Testing seven moments of two boson modes

The a are boson annihilation operators. Does any state have these means?
  (a) ⟨a₂²⟩ = 0.7, ⟨a₁†a₁⟩ = 1, ⟨a₂†a₂⟩ = 0.8, ⟨a₁²a₂²⟩ = −0.2, ⟨a₁†a₁a₂²⟩ = −0.2, ⟨a₂†a₁²a₂⟩ = 0.3, ⟨a₁†a₂†a₁a₂⟩ = 0.1
  (b) ⟨a₂²⟩ = 0.68, ⟨a₁†a₁⟩ = 1.4, ⟨a₂†a₂⟩ = 0.16, ⟨a₁²a₂²⟩ = 0.2, ⟨a₁†a₁a₂²⟩ = 0.4, ⟨a₂†a₁²a₂⟩ = −0.4, ⟨a₁†a₂†a₁a₂⟩ = 0.5
  (c) ⟨a₂²⟩ = 1.2, ⟨a₁†a₁⟩ = 0.28, ⟨a₂†a₂⟩ = 0.72, ⟨a₁²a₂²⟩ = 0.6, ⟨a₁†a₁a₂²⟩ = 0.6, ⟨a₂†a₁²a₂⟩ = 1.4, ⟨a₁†a₂†a₁a₂⟩ = 1.16
  (d) ⟨a₂²⟩ = −0.2, ⟨a₁†a₁⟩ = 0.9, ⟨a₂†a₂⟩ = 0.4, ⟨a₁²a₂²⟩ = −0.3, ⟨a₁†a₁a₂²⟩ = −0.1, ⟨a₂†a₁²a₂⟩ = −0.2, ⟨a₁†a₂†a₁a₂⟩ = 0.1

(a) For A = x₁·a₁†a₂† + x₂·a₁†a₂ + x₃·a₁a₂ with real x, every state has ⟨A†A⟩ = xᵀMx ≥ 0. Here Mᵢⱼ is the real part of ⟨Oᵢ†Oⱼ⟩, for the operators O in A. The given means are real, so the adjoint of each operator has the same mean:
  M₁₁ = 1 + ⟨a₁†a₁⟩ + ⟨a₂†a₂⟩ + ⟨a₁†a₂†a₁a₂⟩; M₁₂ = ⟨a₂²⟩ + ⟨a₁†a₁a₂²⟩; M₁₃ = ⟨a₁²a₂²⟩
  M₂₂ = ⟨a₂†a₂⟩ + ⟨a₁†a₂†a₁a₂⟩; M₂₃ = ⟨a₂†a₁²a₂⟩
  M₃₃ = ⟨a₁†a₂†a₁a₂⟩
With the given numbers, M = [[2.9, 0.5, −0.2], [0.5, 0.9, 0.3], [−0.2, 0.3, 0.1]]. No principal 2 × 2 minor is negative. Completing squares,
  10xᵀMx = (−2x₁ + 3x₂ + x₃)² + (1/25)(25x₁ + 11x₂)² − (121/25)x₂².

The squared forms are independent, so a negative coefficient makes xᵀMx negative for some x, and no state has these means. For example, A = 4a₁a₂ − 2a₁†a₂ + a₁†a₂† demands 1 + ⟨a₁†a₁⟩ − 4⟨a₂²⟩ + 5⟨a₂†a₂⟩ + 8⟨a₁²a₂²⟩ − 16⟨a₂†a₁²a₂⟩ − 4⟨a₁†a₁a₂²⟩ + 21⟨a₁†a₂†a₁a₂⟩ ≥ 0, but 1 + 1 − 4·0.7 + 5·0.8 + 8·(−0.2) − 16·0.3 − 4·(−0.2) + 21·0.1 = −0.3.

(b) With the given numbers, M = [[3.06, 1.08, 0.2], [1.08, 0.66, −0.4], [0.2, −0.4, 0.5]]. Completing squares,
  50xᵀMx = (2x₁ − 4x₂ + 5x₃)² + (1/17)(62x₁ + 17x₂)² − (1311/17)x₁².

No state has these means: A = −a₁a₂ − 2a₁†a₂ + a₁†a₂† demands 1 + ⟨a₁†a₁⟩ − 4⟨a₂²⟩ + 5⟨a₂†a₂⟩ − 2⟨a₁²a₂²⟩ + 4⟨a₂†a₁²a₂⟩ − 4⟨a₁†a₁a₂²⟩ + 6⟨a₁†a₂†a₁a₂⟩ ≥ 0, but 1 + 1.4 − 4·0.68 + 5·0.16 − 2·0.2 + 4·(−0.4) − 4·0.4 + 6·0.5 = −0.12.

(c) With the given numbers, M = [[3.16, 1.8, 0.6], [1.8, 1.88, 1.4], [0.6, 1.4, 1.16]]. Completing squares,
  25xᵀMx = (1/29)(15x₁ + 35x₂ + 29x₃)² + (6/667)(130x₁ + 23x₂)² − (1858/23)x₁².

No state has these means: A = 2a₁a₂ − 2a₁†a₂ + a₁†a₂† demands 1 + ⟨a₁†a₁⟩ − 4⟨a₂²⟩ + 5⟨a₂†a₂⟩ + 4⟨a₁²a₂²⟩ − 8⟨a₂†a₁²a₂⟩ − 4⟨a₁†a₁a₂²⟩ + 9⟨a₁†a₂†a₁a₂⟩ ≥ 0, but 1 + 0.28 − 4·1.2 + 5·0.72 + 4·0.6 − 8·1.4 − 4·0.6 + 9·1.16 = −0.68.

(d) With the given numbers, M = [[2.4, −0.3, −0.3], [−0.3, 0.5, −0.2], [−0.3, −0.2, 0.1]]. Completing squares,
  10xᵀMx = (−3x₁ − 2x₂ + x₃)² + (−9x₁ + x₂)² − 66x₁².

No state has these means: A = 4a₁a₂ + 2a₁†a₂ + a₁†a₂† demands 1 + ⟨a₁†a₁⟩ + 4⟨a₂²⟩ + 5⟨a₂†a₂⟩ + 8⟨a₁²a₂²⟩ + 16⟨a₂†a₁²a₂⟩ + 4⟨a₁†a₁a₂²⟩ + 21⟨a₁†a₂†a₁a₂⟩ ≥ 0, but 1 + 0.9 + 4·(−0.2) + 5·0.4 + 8·(−0.3) + 16·(−0.2) + 4·(−0.1) + 21·0.1 = −0.8.